Order of two Bloch levels at X in a square lattice with plane group p4

A particle in the infinite continuum has H = −∇² + V, with

V = C₁ + 1.5 C₂
C₁ = cos(2x + y) + cos(x − 2y)
C₂ = cos(2x − y) + cos(x + 2y)

Lengths are in units of a/2π and energies of (2πħ/a)²/2m, for a square of side a. Reciprocal vectors G = (h, j) have integer entries, and |G|² = h² + j².

At Bloch vector k = (1/2, 0), sector A is odd under (x, y) → (−x, −y). Sector B is even under (−x, −y). Bound their lowest levels, E_A and E_B, and Δ = E_B − E_A.

Bounds are rounded outwards (lower ones down, upper ones up). Percentages and bounds on Δ come from the printed numbers.

Term by term, V ≥ v = −(1×2 + 1.5×2) = −5.

Sector A has symmetrized waves of kinetic energy 0.25, 1.25, 1.25, …, of which 14 are needed.

function | kinetic energy t | mean square
f₁ = sin(x/2) | 0.25 | 1/2
f₂ = sin(x/2 + y) | 1.25 | 1/2
f₃ = sin(3x/2 + y) | 3.25 | 1/2
f₄ = sin(3x/2 − y) | 3.25 | 1/2
f₅ = sin(x/2 + 2y) | 4.25 | 1/2
f₆ = sin(x/2 − 2y) | 4.25 | 1/2
f₇ = sin(3x/2 + 2y) | 6.25 | 1/2
f₈ = sin(3x/2 − 2y) | 6.25 | 1/2
f₉ = sin(5x/2 + y) | 7.25 | 1/2
f₁₀ = sin(5x/2 − y) | 7.25 | 1/2
f₁₁ = sin(x/2 − 3y) | 9.25 | 1/2
f₁₂ = sin(7x/2) | 12.25 | 1/2
f₁₃ = sin(5x/2 − 3y) | 15.25 | 1/2
f₁₄ = sin(7x/2 − 2y) | 16.25 | 1/2

C₁f₁ = −(1/2) f₃ − (1/2) f₆ + (1/2) f₈ + (1/2) f₉
C₂f₁ = −(1/2) f₄ − (1/2) f₅ + (1/2) f₇ + (1/2) f₁₀
Vf₁ = −0.5 f₃ − 0.75 f₄ − 0.75 f₅ − 0.5 f₆ + 0.75 f₇ + 0.5 f₈ + 0.5 f₉ + 0.75 f₁₀
C₁f₄ = (1/2) f₂ − (1/2) f₅ + (1/2) f₁₂ + (1/2) f₁₃
C₂f₄ = −(1/2) f₁ + (1/2) f₉ + (1/2) f₁₁ + (1/2) f₁₄
Vf₄ = −0.75 f₁ + 0.5 f₂ − 0.5 f₅ + 0.75 f₉ + 0.75 f₁₁ + 0.5 f₁₂ + 0.5 f₁₃ + 0.75 f₁₄

So f₁ has energy θ = 0.25, and squared couplings (after normalization) w₃ = 0.5² = 0.25, w₄ = 0.75² = 0.5625, w₅ = 0.75² = 0.5625, w₆ = 0.5² = 0.25, w₇ = 0.75² = 0.5625, w₈ = 0.5² = 0.25, w₉ = 0.5² = 0.25 and w₁₀ = 0.75² = 0.5625. Orthogonal to f₁ and f₄, H ≥ t + v ≥ 1.25 − 5 = −3.75. So E = −3.79 is a lower bound if the Schur complement of H − E on f₁ and f₄ is nonnegative. Each other function lowers that by at most the product of its couplings over t + v − E, which leaves 1/2 × [[a, b], [b, c]], with
a = 4.04 − 0.25/2.04 − 0.8125/3.04 − 0.8125/5.04 − 0.8125/6.04 ≥ 3.354
c = 7.04 − 0.25/0.04 − 0.25/3.04 − 0.5625/6.04 − 0.5625/8.04 − 0.25/11.04 − 0.25/14.04 − 0.5625/15.04 ≥ 0.466
|b| = |−0.75 − 0.375/3.04 − 0.375/6.04| ≤ 0.936
As a > 0 and ac ≥ b², E_A ≥ −3.79. From above, f₁ + u f₄ has energy (0.25 − 1.5 u + 3.25 u²)/(1 + u²), and u = 0.24 gives E_A ≤ 0.08.

Sector B starts at t = 0.25, 1.25, 1.25, …, of which 14 are needed.

function | t | mean square
g₁ = cos(x/2) | 0.25 | 1/2
g₂ = cos(x/2 + y) | 1.25 | 1/2
g₃ = cos(3x/2 + y) | 3.25 | 1/2
g₄ = cos(3x/2 − y) | 3.25 | 1/2
g₅ = cos(x/2 + 2y) | 4.25 | 1/2
g₆ = cos(x/2 − 2y) | 4.25 | 1/2
g₇ = cos(3x/2 + 2y) | 6.25 | 1/2
g₈ = cos(3x/2 − 2y) | 6.25 | 1/2
g₉ = cos(5x/2 + y) | 7.25 | 1/2
g₁₀ = cos(5x/2 − y) | 7.25 | 1/2
g₁₁ = cos(x/2 − 3y) | 9.25 | 1/2
g₁₂ = cos(7x/2) | 12.25 | 1/2
g₁₃ = cos(5x/2 − 3y) | 15.25 | 1/2
g₁₄ = cos(7x/2 − 2y) | 16.25 | 1/2

C₁g₁ = (1/2) g₃ + (1/2) g₆ + (1/2) g₈ + (1/2) g₉
C₂g₁ = (1/2) g₄ + (1/2) g₅ + (1/2) g₇ + (1/2) g₁₀
Vg₁ = 0.5 g₃ + 0.75 g₄ + 0.75 g₅ + 0.5 g₆ + 0.75 g₇ + 0.5 g₈ + 0.5 g₉ + 0.75 g₁₀
C₁g₄ = (1/2) g₂ + (1/2) g₅ + (1/2) g₁₂ + (1/2) g₁₃
C₂g₄ = (1/2) g₁ + (1/2) g₉ + (1/2) g₁₁ + (1/2) g₁₄
Vg₄ = 0.75 g₁ + 0.5 g₂ + 0.5 g₅ + 0.75 g₉ + 0.75 g₁₁ + 0.5 g₁₂ + 0.5 g₁₃ + 0.75 g₁₄

Here θ = 0.25, and w₃ = 0.5² = 0.25, w₄ = 0.75² = 0.5625, w₅ = 0.75² = 0.5625, w₆ = 0.5² = 0.25, w₇ = 0.75² = 0.5625, w₈ = 0.5² = 0.25, w₉ = 0.5² = 0.25 and w₁₀ = 0.75² = 0.5625. Keeping g₁ and g₄, with E = −3.79 below 1.25 − 5:
a = 4.04 − 0.25/2.04 − 0.8125/3.04 − 0.8125/5.04 − 0.8125/6.04 ≥ 3.354
c = 7.04 − 0.25/0.04 − 0.25/3.04 − 0.5625/6.04 − 0.5625/8.04 − 0.25/11.04 − 0.25/14.04 − 0.5625/15.04 ≥ 0.466
|b| = |0.75 − 0.375/3.04 − 0.375/6.04| ≤ 0.565
As a > 0 and ac ≥ b², E_B ≥ −3.79. From above, g₁ + u g₄ has energy (0.25 + 1.5 u + 3.25 u²)/(1 + u²), and u = −0.24 gives E_B ≤ 0.08.

So far −3.87 ≤ Δ ≤ 3.87, which leaves the order open. Now let P project on a sector's n functions of least kinetic energy, listed above or not. Ritz's upper bound ignores the rest. Schur's lower bound keeps the couplings to them, but lowers V to −5 among them. Aronszajn's lowers W = V + 5 ≥ 0 to WP(PWP)⁻¹PW, and also bounds the second level, which Temple's inequality needs.

sector | n | Ritz (upper) | Schur | Aronszajn | Temple | (upper − best lower)/splitting | time
A | 1 | 0.25 | −3.76 | −3.76 | no bound | 910% | 4 ms
A | 3 | 0.25 | −3.04 | −2.81 | no bound | 695% | 4 ms
A | 8 | −0.35 | −1.23 | −1.07 | −1420.39 | 163% | 3 ms
A | 19 | −0.732 | −0.792 | −0.786 | −1.609 | 12% | 5 ms
A | 43 | −0.77407 | −0.77463 | −0.77460 | −0.79345 | 0.12% | 7 ms
A | 96 | −0.77454598 | −0.77454608 | −0.77454608 | −0.77455318 | 2.3×10⁻⁵% | 15 ms
B | 1 | 0.25 | −3.76 | −3.76 | no bound | 910% | 2 ms
B | 3 | 0.25 | −2.97 | −2.79 | no bound | 690% | 2 ms
B | 8 | −0.13 | −0.75 | −0.67 | −3.56 | 123% | 3 ms
B | 19 | −0.321 | −0.341 | −0.340 | −0.525 | 4.3% | 4 ms
B | 43 | −0.334021 | −0.334074 | −0.334073 | −0.335535 | 0.012% | 6 ms
B | 96 | −0.33406501 | −0.33406503 | −0.33406503 | −0.33406575 | 4.5×10⁻⁶% | 16 ms

Hence 0.44048095 ≤ Δ ≤ 0.44048107, and A is lower. Among all the levels at this k (uncertified), E_A is band 1 and E_B is band 2.

First-order perturbation theory gives Δ = 0, missing the splitting. Second order gives 0.25 − 0.8125/3 − 0.8125/4 − 0.8125/6 − 0.8125/7 ≈ −0.475 for A, which is provably too high, by about 68% of |Δ|. For B it gives 0.25 − 0.8125/3 − 0.8125/4 − 0.8125/6 − 0.8125/7 ≈ −0.475, which is provably too low, by about 32% of |Δ|.

Against E_B ≈ −0.334, at n = 8 the Ritz value, −0.134, is 0.200 too high and the Schur bound, −0.743, is 0.409 too low. The omitted part of the state has mean kinetic energy 6.8 and mean potential −0.5 (uncertified), where the bound assumes −5. Giving every omitted function the least of their kinetic energies, 6.25, makes the Schur bound −0.836, which multiplies its error by 1.2.